Effective mass along ∇x from the ground state's density, in a tetragonal lattice with space group P4₂/n

In the infinite continuum, H = −∇² + (∇²√ρ)/√ρ has ground state √ρ, where

ρ = 1 + 0.3 C₁ + 0.4 C₂
C₁ = cos x cos y cos z
C₂ = sin(2x + y) sin z + sin(x − 2y) sin z

The coordinates are the phases of the reciprocal basis vectors, in which ∇² = ∂x² + ∂y² + 0.75∂z². For small k along ∇x the lowest band is φ|k|². Bound φ = m/m*, which is also a mean-field condensate's superfluid fraction at this density.

Bounds and percentage ranges are rounded outwards (lower limits down, upper ones up). Percentages come from the printed numbers.

For periodic u, the state √ρ exp(iκ(x + u)) has energy κ²J, where J = ⟨ρ|∇(x + u)|²⟩ is a mean over the cell. The best u is exact to order κ², so φ = min J. Subdividing the cell proves 0.18 ≤ ρ ≤ 1.82, so φ ≥ 0.18. By Cauchy–Schwarz, any conserved current also gives a lower bound. A uniform one gives φ ≥ 1/⟨1/ρ⟩ ≥ 0.88, and straight streamlines (Leggett) the mean of each line's harmonic mean, φ ≥ 0.88. At fixed x, ρ averages to 1, so no u(x) improves on φ ≤ 1.

Any u has a residual r = ∇·ρ∇(x + u), and correcting it would lower J by exactly ⟨r (−∇·ρ∇)⁻¹ r⟩. Replacing ρ there by its extremes puts the minimum between J − R/0.18 and J − R/1.82, where R = ⟨r (−∇²)⁻¹ r⟩. These 28 waves are needed, with −∇²f = tf:

wave | t | mean square
f₁ = sin(x + y) cos z | 2.75 | 1/4
f₂ = sin(x − y) cos z | 2.75 | 1/4
f₃ = cos(2x + y) sin z | 5.75 | 1/4
f₄ = cos(x − 2y) sin z | 5.75 | 1/4
f₅ = sin 2x | 4 | 1/2
f₆ = cos x sin 2z | 4 | 1/4
f₇ = sin 2y | 4 | 1/2
f₈ = cos y sin 2z | 4 | 1/4
f₉ = sin 2x cos 2z | 7 | 1/4
f₁₀ = sin 2y cos 2z | 7 | 1/4
f₁₁ = sin(2x + 2y) | 8 | 1/2
f₁₂ = cos(2x − y) sin 2z | 8 | 1/4
f₁₃ = sin(2x − 2y) | 8 | 1/2
f₁₄ = cos(x + 2y) sin 2z | 8 | 1/4
f₁₅ = sin(3x − y) | 10 | 1/2
f₁₆ = sin(x + 3y) | 10 | 1/2
f₁₇ = sin(2x + 2y) cos 2z | 11 | 1/4
f₁₈ = sin(2x − 2y) cos 2z | 11 | 1/4
f₁₉ = cos 3x sin 2z | 12 | 1/4
f₂₀ = cos 3y sin 2z | 12 | 1/4
f₂₁ = sin(3x − y) cos 2z | 13 | 1/4
f₂₂ = sin(x + 3y) cos 2z | 13 | 1/4
f₂₃ = cos(3x + 2y) sin 2z | 16 | 1/4
f₂₄ = cos(2x − 3y) sin 2z | 16 | 1/4
f₂₅ = sin(4x + 2y) | 20 | 1/2
f₂₆ = sin(2x − 4y) | 20 | 1/2
f₂₇ = sin(4x + 2y) cos 2z | 23 | 1/4
f₂₈ = sin(2x − 4y) cos 2z | 23 | 1/4

∇x·∇C₁ = −0.5 f₁ − 0.5 f₂ and ∇x·∇C₂ = 2 f₃ + f₄. So u = 0 has r = −0.15 f₁ − 0.15 f₂ + 0.8 f₃ + 0.4 f₄ and R = 0.15²×(1/4)/2.75 + 0.15²×(1/4)/2.75 + 0.8²×(1/4)/5.75 + 0.4²×(1/4)/5.75 ≈ 0.038874, giving 0.784 ≤ φ ≤ 0.979, which gains nothing from below. Next vary u in f₁, f₂, f₃ and f₄.

−∇·(C₁∇f₁) = (1/4) f₅ + (1/4) f₇ + (7/16) f₉ + (7/16) f₁₀ + (1/2) f₁₁ + (11/16) f₁₇
−∇·(C₂∇f₁) = (1/8) f₆ − (5/8) f₁₂ + (9/8) f₂₀ − (13/8) f₂₃
−∇·(C₁∇f₂) = (1/4) f₅ − (1/4) f₇ + (7/16) f₉ − (7/16) f₁₀ + (1/2) f₁₃ + (11/16) f₁₈
−∇·(C₂∇f₂) = (1/8) f₈ + (5/8) f₁₄ − (9/8) f₁₉ − (13/8) f₂₄
−∇·(C₁∇f₃) = (7/16) f₆ + (11/16) f₁₄ + (15/16) f₁₉ + (19/16) f₂₃
−∇·(C₂∇f₃) = (5/4) f₁₅ − (5/4) f₁₆ − (13/8) f₂₁ + (13/8) f₂₂ + (5/2) f₂₅ − (23/8) f₂₇
−∇·(C₁∇f₄) = (7/16) f₈ + (11/16) f₁₂ + (15/16) f₂₀ + (19/16) f₂₄
−∇·(C₂∇f₄) = (5/4) f₁₅ + (5/4) f₁₆ − (13/8) f₂₁ − (13/8) f₂₂ + (5/2) f₂₆ − (23/8) f₂₈

With coefficients c₁, c₂, c₃ and c₄, J = 1 + 0.075 c₁ + 0.075 c₂ − 0.4 c₃ − 0.2 c₄ + 0.6875 c₁² + 0.6875 c₂² + 1.4375 c₃² + 1.4375 c₄². Near its minimum, u = −0.05 f₁ − 0.05 f₂ + 0.14 f₃ + 0.07 f₄ has J ≈ 0.9612 and
r = −0.0125 f₁ − 0.0125 f₂ − 0.005 f₃ − 0.0025 f₄ + 0.0075 f₅ − 0.015875 f₆ − 0.0066875 f₈ + 0.013125 f₉ + 0.0075 f₁₁ − 0.0269375 f₁₂ + 0.0075 f₁₃ − 0.016375 f₁₄ − 0.105 f₁₅ + 0.035 f₁₆ + 0.0103125 f₁₇ + 0.0103125 f₁₈ − 0.061875 f₁₉ + 0.0028125 f₂₀ + 0.1365 f₂₁ − 0.0455 f₂₂ − 0.082375 f₂₃ − 0.0574375 f₂₄ − 0.14 f₂₅ − 0.07 f₂₆ + 0.161 f₂₇ + 0.0805 f₂₈.
Then R ≈ 0.00232 (its largest parts being 24% from f₁₅, 21% from f₂₅ and 15% from f₂₁), so 0.948 ≤ φ ≤ 0.960. The best u has the symmetry of ∇x·∇ρ, and all such waves up to a cutoff give:

symmetrized waves in u | J ≤ | φ ≥ | φ ≤ | width/(1 − φ) | time
18 with t ≤ 5.75 | 0.962 | 0.948 | 0.960 | 29% | 1 ms
44 with t ≤ 10.75 | 0.9605 | 0.9510 | 0.9596 | 21% | 1 ms
102 with t ≤ 19.75 | 0.9598 | 0.9535 | 0.9592 | 14% | 2 ms
226 with t ≤ 32 | 0.95841 | 0.95792 | 0.95836 | 1.1% | 4 ms
366 with t ≤ 45 | 0.95837 | 0.95802 | 0.95834 | 0.77% | 8 ms

So 1.04347 ≤ m*/m ≤ 1.04382. The table's percentages take 1 − φ as 0.04166. Second order in ρ − 1 gives 1 − 0.038874, which is provably too high, by 6.6% to 7.4% of 1 − φ. Along ∇z, φ lies in [0.9856, 0.9857], so that direction is lighter.

Changing the modulation gives:

ρ | second order | certified φ
1 + 0.15 C₁ + 0.2 C₂ | 0.9903 | [0.9901, 0.9902]
1 + 0.4 C₂ | 0.9652 | [0.9625, 0.9629]
1 + 0.3 C₁ | 0.9959 | [0.9958, 0.9959]